Casimir inequalities for the spin-1 Heisenberg chain with pendant triangles

Each cell n ∈ ℤ has spins aₙ, bₙ and cₙ of length 1 (ħ = 1), and

H = Σₙ [2 aₙ·aₙ₊₁ + 4 (aₙ·bₙ + aₙ·cₙ) − bₙ·cₙ].

Bound the ground-state energy per cell, e, in exact rationals by adding angular momenta.

Bounds and percentage ranges are rounded outwards (lower ends down, upper ends up). The gap and percentages come from the printed bounds.

Averaged over n, let x = ⟨aₙ·aₙ₊₁⟩, y = ⟨aₙ·bₙ + aₙ·cₙ⟩/2 and z = ⟨bₙ·cₙ⟩, so that e = 2x + 8y − z. A block here is two groups of spins, with one coupling inside each and one between them. The pairs in a group of total length A add up to [A(A + 1) − Σs(s + 1)]/2, and groups of lengths A ≥ B have a scalar product in [−B(A + 1), AB]. A block's lowest level, averaged over its images under the lattice's symmetries, is a linear inequality on the means, and a linear program combines these.

Single bonds give x ≥ −2, y ≥ −2 and z ≤ 1, so e ≥ −4 − 16 − 1 = −21.

Blocks of three spins:
- a₂·(a₁ + a₃) ≥ −1×(2 + 1), so x ≥ −3/2 (the last optimum had −2).
- a₁·(b₁ + c₁) ≥ −1×(2 + 1), so y ≥ −3/2 (was −2).
Then e = 2x + 8y − z ≥ −3 − 12 − 1 = −16. An optimal point is x = −3/2, y = −3/2, z = 1.

Blocks of four spins:
- a₁·(b₁ + c₁ + a₂) ≥ −1×(3 + 1), so x + 2y ≥ −4 (was −9/2).
Then e = 2(x + 2y) + 4y − z ≥ −8 − 6 − 1 = −15. An optimal point is x = −1, y = −3/2, z = 1. Such blocks of five or six gain nothing in x, y and z alone.

All two-group blocks of up to six among seven consecutive spins (ordered a₁, b₁, c₁, a₂, …), with 10 unknowns, stay at −15.

From above, take products of blocks in which two groups at full length are coupled to their least total spin. The projection theorem gives the moments, and a bond between blocks has their product. Periods of 1, 2 and 3 cells were searched.
- Single spins, repeated every two cells: point a₁, b₂, c₂ up and b₁, c₁, a₂ down. Then x = −1, y = −1 and z = 1, so e ≤ −11.
- Pairs: nothing lower was found.
- Up to five spins, repeated every two cells: couple b₁ + c₁ (spin 2) with a₁ to total spin 1, pointing up, so that, for example, ⟨a₁·b₁⟩ = −3/2, ⟨bᶻ₁⟩ = 3/4 and ⟨aᶻ₁⟩ = −1/2; likewise b₂ + c₂ with a₂, pointing down. Then x = −1/4, y = −3/2 and z = 1, so e ≤ −27/2 = −13.5.

Numerically, locally translation-invariant density matrices on 7 spins certify e ≥ −14.327 (0.8 s for the best cluster tried), and a matrix-product state of bond dimension 32 certifies e ≤ −14.111 (2 s). The gap between the rational bounds −15 and −27/2 is 1.50, about 11% of |e| ≈ 14.111. By the numerical bounds, the rational lower bound's own error is 44 to 60% of that gap.

The matrix-product state has x = −0.7407, y = −1.4538 and z = 1.0000 (uncertified). Its excess over −15 is the sum of each inequality's slack times its multiplier:

inequality | slack | multiplier | product
x + 2y ≥ −4 | 0.3517 | 2 | 0.7034
y ≥ −3/2 | 0.0462 | 4 | 0.1848
z ≤ 1 | 0.0000 | 1 | 0.0000

These products, from the rounded means, add up to 0.8882.